Building a superpotential for the isochrone potential, one function at a time

In the continuum in three dimensions, H = −½∇² + V(r) (ħ = 1, unit mass), with V(r) = −20/(1 + √(1 + r²)). Bound the lowest level E with ℓ = 3 and with ℓ = 6 by factorizing H. Errors are relative to the binding energy.

Bounds are rounded outwards (lower ones down, upper ones up). Errors come from the printed numbers, unless stated otherwise.

For ℓ = 3 and any φ(r), let A = d/dr − 4/r + φ. On reduced radial functions H = ½A†A + L, where L = V + ½(φ′ + 8φ/r − φ²), so E ≥ inf L (Barta), as A†A ≥ 0. If the solution of Au = 0 has a finite norm and energy, it gives the upper bound ⟨L⟩. Maximizing inf L is a convex problem. Of 27 candidate terms, each step adds the one that does best and can be rounded and proved in interval arithmetic, with near ties going to the shorter formula. A few of the others, picked by rank, are compared with it, using unrounded and uncertified optima. The tables give each step's bounds, L at a few radii, and the time to round and prove the lower bound. Errors are measured from the middle of the node count's interval.

1. Alone, r/√(0.25 + r²) leaves an error of 4.1%. Using a constant instead would make it 1.1 times as large, and using r/(4 + r²) instead would make it 1.4 times as large. With φ = 1.9r/√(0.25 + r²), L = 8.55/√(0.25 + r²) − 20/(1 + √(1 + r²)) − 1.805r²/(0.25 + r²) − 0.95r²/(0.25 + r²)^(3/2) ≥ −4.19, tightest at r ≈ 2.2. Here u = r⁴ exp(−1.9√(0.25 + r²)).
2. Adding r e^(−0.2r) removes 96% of the error. That gain would be 98% as large with r/(25 + r²), under 1% with 1/√r and under 1% with a constant. With φ = 0.47r/√(0.25 + r²) + 27r e^(−0.2r)/29, L = 243e^(−0.2r)/58 − 27r e^(−0.2r)/290 + 2.115/√(0.25 + r²) − 20/(1 + √(1 + r²)) − 729r²e^(−0.4r)/1682 − 1269r²e^(−0.2r)/(2900√(0.25 + r²)) − 0.11045r²/(0.25 + r²) − 0.235r²/(0.25 + r²)^(3/2) ≥ −4.0322, tightest at r ≈ 1.7 and 3.1. Here u = r⁴ exp(−0.47√(0.25 + r²) + 675e^(−0.2r)/29 + 135r e^(−0.2r)/29).
3. Adding r/(25 + r²) removes 68% of the error. That gain would be 50% as large with r/√(4 + r²), under 1% with 1/√r and under 1% with a constant. With φ = −0.1r/√(0.25 + r²) + 2.99r e^(−0.2r) − 32.107r/(25 + r²), φ′ = −0.2/(1 + 4r²)^(3/2) + 0.598(5 − r)e^(−0.2r) + 32.107(5 + r)(r − 5)/(25 + r²)² and L ≥ −4.0277, tightest at r ≈ 1.5 and 2.6.
4. Adding r e^(−0.04r²) removes 76% of the error. That gain would be 91% as large with r/√(100 + r²). With φ = −0.16r/√(0.25 + r²) + 3.243r e^(−0.2r) − 34.23r/(25 + r²) − 0.07836r e^(−0.04r²), φ′ = −0.32/(1 + 4r²)^(3/2) + 0.6486(5 − r)e^(−0.2r) + 34.23(5 + r)(r − 5)/(25 + r²)² + 0.0031344(2r² − 25)e^(−0.04r²) and L ≥ −4.0261, tightest at r ≈ 1.2, 2.1 and 3.4.
5. Adding r/(4 + r²) removes 38% of the error. That gain would be 88% as large with r e^(−0.5r). With φ = −0.02r/√(0.25 + r²) + 2.06r e^(−0.2r) − 12r/(25 + r²) − 0.2217r e^(−0.04r²) + 0.6474r/(4 + r²), φ′ = −0.04/(1 + 4r²)^(3/2) + 0.412(5 − r)e^(−0.2r) + 12(5 + r)(r − 5)/(25 + r²)² + 0.008868(2r² − 25)e^(−0.04r²) − 0.6474(2 + r)(r − 2)/(4 + r²)² and L ≥ −4.02591, tightest at r ≈ 1.4, 2.3 and 3.8.

A validated node count gives −4.025598 < E < −4.025597.
step | lower | error | upper | error | L(1) | L(1.7) | L(2.4) | L(3.1) | L(5) | time
1 | −4.19 | 4.1% | −4.000 | 0.64% | −2.76 | −4.06 | −4.17 | −4.03 | −3.55 | 30 ms
2 | −4.0322 | 0.16% | −4.02545 | 0.0037% | −3.906 | −4.0321 | −4.0284 | −4.0320 | −3.911 | 80 ms
3 | −4.0277 | 0.052% | u ∉ L² | – | −4.0206 | −4.0273 | −4.0275 | −4.0266 | −3.925 | 0.1 s
4 | −4.0261 | 0.012% | u ∉ L² | – | −4.02539 | −4.02587 | −4.02599 | −4.02593 | −3.9801 | 0.3 s
5 | −4.02591 | 0.0078% | u ∉ L² | – | −4.02033 | −4.02575 | −4.02590 | −4.02562 | −4.0115 | 0.3 s

Refitting without one term multiplies the final unrounded error by 1.0 (r/√(0.25 + r²)), 4.8 (r e^(−0.2r)), 1.3 (r/(25 + r²)), 2.4 (r e^(−0.04r²)) and 1.7 (r/(4 + r²)). At step 5 the dual optimum (uncertified), the lowest-energy distribution that these terms can't rule out, puts probabilities 0.19, 0.65 and 0.16 at r ≈ 1.4, 2.4 and 3.7. Its ⟨r⟩ ≈ 2.42 and ⟨V⟩ ≈ −5.67 compare with the true 2.42 and −5.67.

For ℓ = 6, L = V + ½(φ′ + 14φ/r − φ²).

1. Alone, r/√(1 + r²) leaves an error of 1.7%. Using a constant instead would make it 1.3 times as large, and using 1/(10 + r) instead would make it 2.9 times as large. With φ = 1.75r/√(1 + r²), L = 13.125/√(1 + r²) − 20/(1 + √(1 + r²)) − 1.53125r²/(1 + r²) − 0.875r²/(1 + r²)^(3/2) ≥ −2.363, tightest at r ≈ 4.1. Here u = r⁷ exp(−1.75√(1 + r²)).
2. Adding r/√(25 + r²) removes 94% of the error. That gain would be 98% as large with r e^(−0.01r²). With φ = 1.14r/√(1 + r²) + 0.895r/√(25 + r²), L = 8.55/√(1 + r²) − 20/(1 + √(1 + r²)) + 6.7125/√(25 + r²) − 0.6498r²/(1 + r²) − 1.0203r²/√(25 + 26r² + r⁴) − 0.4005125r²/(25 + r²) − 0.57r²/(1 + r²)^(3/2) − 0.4475r²/(25 + r²)^(3/2) ≥ −2.3259, tightest at r ≈ 3.7 and 6.9. Here u = r⁷ exp(−0.895√(25 + r²) − 1.14√(1 + r²)).
3. Adding r/√(4 + r²) removes 82% of the error. That gain would be 99.6% as large with r/(1 + r²). With φ = 0.6r/√(1 + r²) + 0.67r/√(25 + r²) + 0.73783r/√(4 + r²), φ′ = 0.6/(1 + r²)^(3/2) + 16.75/(25 + r²)^(3/2) + 2.95132/(4 + r²)^(3/2) and L ≥ −2.32409, tightest at r ≈ 3.2 and 4.9.

A validated node count gives −2.32368806 < E < −2.32368804.
step | lower | error | upper | error | L(2) | L(3.4) | L(4.3) | L(5.5) | L(7) | time
1 | −2.363 | 1.7% | −2.3203 | 0.15% | −1.849 | −2.335 | −2.361 | −2.321 | −2.244 | 30 ms
2 | −2.3259 | 0.095% | −2.323647 | 0.0018% | −2.2396 | −2.3253 | −2.3251 | −2.3250 | −2.3259 | 0.1 s
3 | −2.32409 | 0.017% | −2.3236863 | 0.000075% | −2.31382 | −2.32404 | −2.32400 | −2.32384 | −2.32023 | 0.2 s

At step 3 the dual optimum (uncertified), the lowest-energy distribution that these terms can't rule out, puts probabilities 0.32 and 0.68 at r ≈ 3.08 and 5.01. Its ⟨r⟩ ≈ 4.39 and ⟨V⟩ ≈ −3.74 compare with the true 4.40 and −3.74.

These factorizations alone put the excitation energy between 1.70136 and 1.70223.